Two-electron density-matrix bounds for HBP with B–H at 1.4 Å, (7e, 8o)

The model geometry is linear, with these bond lengths in Å: B–P 1.73; B–H 1.19. From there B–H is set to 1.4 Å, the pieces moving rigidly. H is the Coulomb Hamiltonian of 7 electrons in the 8 natural orbitals of a ²B₂ CASSCF/cc-pVDZ solution, with 7 inner orbitals (5 a₁, 1 b₁, 1 b₂) kept full. This finite model is defined by its integrals in double precision, and its lower bounds say nothing about the continuum.

Orbitals (C2v labels; main atomic weights):
1 (a₁): σ(B–P); P 3p 54%, B 2p 27%
2 (a₁): σ(B–H); H 1s 44%, B 2s 34%
3 (b₁): π(B–P); P 3p 64%, B 2p 35%
4 (b₂): π(B–P); P 3p 70%, B 2p 29%
5 (b₁): π*(B–P); B 2p 62%, P 3p 36%
6 (a₁): σ*(B–P, B–H); B 2s 41%, H 1s 40%
7 (b₂): π*(B–P); B 2p 65%, P 3p 29%
8 (a₁): σ*(B–P, B–H); B 2p 38%, P 3p 27%, H 1s 12%

The determinant Φ with occupations |22210000⟩ and unpaired spins up lies at −365.9123 hartree. E is H's lowest doublet eigenvalue, in millihartree (mEh) from there, and −E will be called the correlation energy. How closely does each positivity condition bound E, and what does it forbid?

Energy bounds are rounded outwards (lower ones down, upper ones up). The gaps and percentages that follow come from the printed numbers, and are rounded down where marked ≥.

⟨H⟩ is linear in the one- and two-electron density matrices (the moments), so its minimum under conditions that every state obeys is a lower bound, here certified in interval arithmetic. The minimizing moments are called the optimum. With annihilators a, occupations n = a†a and their total N, ⟨B†B⟩ ≥ 0 for any linear combination B of monomials aa (D), a†a† (Q) or a†a (G). For aaa (T1) or a†aa (T2), the three-electron terms cancel in ⟨B†B + BB†⟩ ≥ 0. With S_z = S = 1/2, the sum rules are ⟨X(N↑ − 4)⟩ = ⟨X(N↓ − 3)⟩ = ⟨XS₊⟩ = 0 for X = 1 or a†a. They fix 6 ↑↑, 12 ↑↓ and 3 ↓↓ electron pairs, and 6, 20 and 10 hole pairs. The 876 distinct moments fill blocks of these sizes.
operators | A₁ | A₂ | B₁ | B₂
D, Q, ΔS_z = 0 | 24 | 8 | 16 | 16
D, Q, ΔS_z = ±1 | 8 | 4 | 8 | 8
G, ΔS_z = 0 | 48 | 16 | 32 | 32
G, ΔS_z = ±1 | 24 | 8 | 16 | 16
T1, ΔS_z = ±1/2 | 64 | 48 | 56 | 56
T1, ΔS_z = ±3/2 | 12 | 16 | 14 | 14
T2, ΔS_z = ±1/2 | 224 | 144 | 184 | 184
T2, ΔS_z = ±3/2 | 64 | 48 | 56 | 56

H couples Φ by V = 98 mEh to a function with occupations |22012000⟩ that lies Δ = 525 above it, so those two alone reach about Δ/2 − √(V² + Δ²/4) = −18. Full CI (588 ²B₂ functions) gives a state Ψ with the leading weights |22210000⟩ 0.923, |22012000⟩ 0.018, |22101010⟩ 0.012, |20210200⟩ 0.0086, |12111001⟩ 0.0059, |12111100⟩ 0.0036 and occupations 1.966, 1.963, 1.932, 0.983, 0.070, 0.039, 0.027, 0.021. Another doublet lies only about 2.2 mEh higher, so an optimum may resemble a mixture of states more than Ψ. Ψ proves E ≤ −82.261 and is numerically exact, so a lower bound's gap to that is its own slack. Among cheaper upper bounds, CISD (78 functions) gives −76.7, CISDT (248 functions) gives −78.0 and CISDTQ (460 functions) gives −82.074, with excitations counted by orbital occupations.

In the ladder, Pauli caps each spin orbital at one electron. An eigenvalue is the least value of a condition's mean square over B with coefficients of norm 1, and the last column has those below −10⁻⁵ of the next two conditions, at each optimum.
conditions | E ≥ | gap | gap over −E | seconds | eigenvalues
D | −2361 | 2278.739 | 2770% | 0.3 | Q −2.5, G −8.8
D+Pauli | −1467 | 1384.739 | 1683% | 0.3 | Q −1.0, G −4.1
DQ | −553 | 470.739 | 572% | 0.3 | G −1.5, T1 −0.39
DG | −102.17 | 19.909 | 24% | 0.5 | Q −0.028, T1 −0.026
DQG | −99.12 | 16.859 | 20% | 0.5 | T1 −0.018, T2 −0.023
DQG+T1 | −89.65 | 7.389 | 9.0% | 0.9 | T2 −0.0063
DQG+T2 | −82.803 | 0.542 | 0.66% | 6.3 | T1 −0.00047
DQG+T1+T2 | −82.786 | 0.525 | 0.64% | 7.5 | –

D alone lets orbital 2 [σ(B–H)] hold 3.39 electrons, and Pauli closes 39% of the D gap.

The D+Pauli optimum violates Q, for example on orbital 2 [σ(B–H)]. For B = a†₂↑a†₂↓, B†B = (1−n₂↑)(1−n₂↓) = 1 − n₂↑ − n₂↓ + n₂↑n₂↓ has the mean 0.013 in Ψ, but −0.782 in that optimum. In all, Q closes 66% of the D+Pauli gap. Imposing this inequality alone gives E ≥ −1324, or 16% of the gain from Q.

The DQ optimum violates G, for example on orbitals 1 [σ(B–P)] and 2 [σ(B–H)]. For B = a†₂↑a₁↓, B†B = n₁↓(1−n₂↑) = n₁↓ − n₁↓n₂↑ has the mean 0.015 in Ψ, but −0.236 in that optimum. In all, G closes 96% of the DQ gap. Imposing this inequality alone gives E ≥ −550, or 0.7% of the gain from G. All of G on these 2 orbitals gives E ≥ −541, or 2.6% of that gain.

The DG optimum violates Q, for example on orbitals 3, 4 [π(B–P)] and 5, 7 [π*(B–P)]. Take B₁ = a†₅↑a†₇↑ and B₂ = a†₃↑a†₄↑.
rounded mean of | Ψ | DG
B₁†B₁ = (1−n₅↑)(1−n₇↑) = 1 − n₅↑ − n₇↑ + n₅↑n₇↑ | 0.9486 | 0.9294
B₂†B₂ = (1−n₃↑)(1−n₄↑) = 1 − n₃↑ − n₄↑ + n₃↑n₄↑ | 0.0050 | 0.0020
B₁†B₂ = a₇↑a₅↑a†₃↑a†₄↑ = a†₃↑a†₄↑a₇↑a₅↑ | 0.0609 | 0.0625
In the last column the cross term's size exceeds the Cauchy–Schwarz limit √(0.9294×0.0020) = 0.0431. For B = B₁ − 11B₂, ⟨B†B⟩ = 0.9294 + 121×0.0020 − 22×0.0625 = −0.2036, against 0.2138 in Ψ. In all, Q closes 15% of the DG gap. Imposing this 2×2 block alone gives E ≥ −102.14, or 1.0% of the gain from Q. All of Q on these 4 orbitals gives E ≥ −102.13, or 1.3% of that gain.

The DQG optimum violates T1, for example on orbitals 3 [π(B–P)] and 5 [π*(B–P)]. For B = a₅↑a₃↓a₃↑ (braces are anticommutators), {B†, B} = n₃↑n₃↓n₅↑ + (1−n₃↑)(1−n₃↓)(1−n₅↑) = 1 − n₃↑ − n₃↓ − n₅↑ + n₃↑n₃↓ + n₃↑n₅↑ + n₃↓n₅↑ has the mean 0.003 in Ψ, but −0.006 in that optimum. In all, T1 closes 56% of the DQG gap. Imposing this inequality alone gains next to nothing. All of T1 on these 2 orbitals gains next to nothing.

The DQG optimum violates T2, for example on orbitals 3, 4 [π(B–P)] and 7 [π*(B–P)]. For B = a†₃↓a₇↑a₄↑, {B†, B} = (1−n₃↓)n₄↑n₇↑ + n₃↓(1−n₄↑)(1−n₇↑) = n₃↓ − n₃↓n₄↑ − n₃↓n₇↑ + n₄↑n₇↑ has the mean 0.001 in Ψ, but −0.007 in that optimum. In all, T2 closes 97% of the DQG gap. Imposing this inequality alone gains next to nothing. All of T2 on these 3 orbitals gives E ≥ −99.02, or 0.6% of the gain from T2.

The DQG+T1 optimum violates T2, for example on orbitals 1 [σ(B–P)] and 6, 8 [σ*(B–P, B–H)]. Take B₁ = a†₈↓a₆↑a₁↑ and B₂ = a†₈↓a₈↑a₁↑.
rounded mean of | Ψ | DQG+T1
{B₁†, B₁} = n₁↑n₆↑(1−n₈↓) + (1−n₁↑)(1−n₆↑)n₈↓ = n₈↓ + n₁↑n₆↑ − n₁↑n₈↓ − n₆↑n₈↓ | 0.0147 | 0.0146
{B₂†, B₂} = n₁↑n₈↑(1−n₈↓) + (1−n₁↑)(1−n₈↑)n₈↓ | 0.0023 | 0.0003
{B₁†, B₂} = [n₁↑(1−n₈↓) − (1−n₁↑)n₈↓]a†₆↑a₈↑ = (n₁↑ − n₈↓)a†₆↑a₈↑ | 0.0041 | 0.0035
In the last column the cross term's size exceeds the Cauchy–Schwarz limit √(0.0146×0.0003) = 0.0021. For B = B₁ − 3B₂, ⟨B†B + BB†⟩ = 0.0146 + 9×0.0003 − 6×0.0035 = −0.0037, against 0.0108 in Ψ. In all, T2 closes 93% of the DQG+T1 gap. Imposing this 2×2 block alone gains next to nothing. All of T2 on these 3 orbitals gives E ≥ −89.59, or 0.9% of the gain from T2.

The optima's moments, here and above, are uncertified. In this selection, n with no arrow counts both spins, and S is an orbital's spin.
rounded mean of | Ψ | DQG+T1+T2 | DQG+T1 | DQG | DQ
n₁ | 1.966 | 1.964 | 1.956 | 1.953 | 1.429
n₂ | 1.963 | 1.962 | 1.955 | 1.948 | 1.502
n₃ | 1.932 | 1.903 | 1.637 | 1.594 | 1.275
n₄ | 0.983 | 1.010 | 1.268 | 1.304 | 1.265
n₅ | 0.070 | 0.070 | 0.067 | 0.072 | 0.453
n₆ | 0.039 | 0.040 | 0.046 | 0.050 | 0.383
n₇ | 0.027 | 0.029 | 0.048 | 0.053 | 0.428
n₈ | 0.021 | 0.022 | 0.023 | 0.026 | 0.267
a†₅↑a†₅↓a₃↓a₃↑ | −0.136 | −0.132 | −0.103 | −0.105 | −0.220
a†₆↑a†₆↓a₂↓a₂↑ | −0.094 | −0.095 | −0.098 | −0.103 | −0.110
a†₈↑a†₈↓a₁↓a₁↑ | −0.048 | −0.049 | −0.061 | −0.071 | −0.158
S₃·S₅ | −0.014 | −0.014 | −0.009 | −0.007 | 0.072
S₁·S₈ | −0.008 | −0.008 | −0.008 | −0.008 | −0.031

So −82.786 ≤ E ≤ −82.261. CISD provably holds at least 76.7/99.12 ≥ 77.3% of the correlation energy by DQG, and 76.7/82.786 ≥ 92.6% by DQG+T1+T2.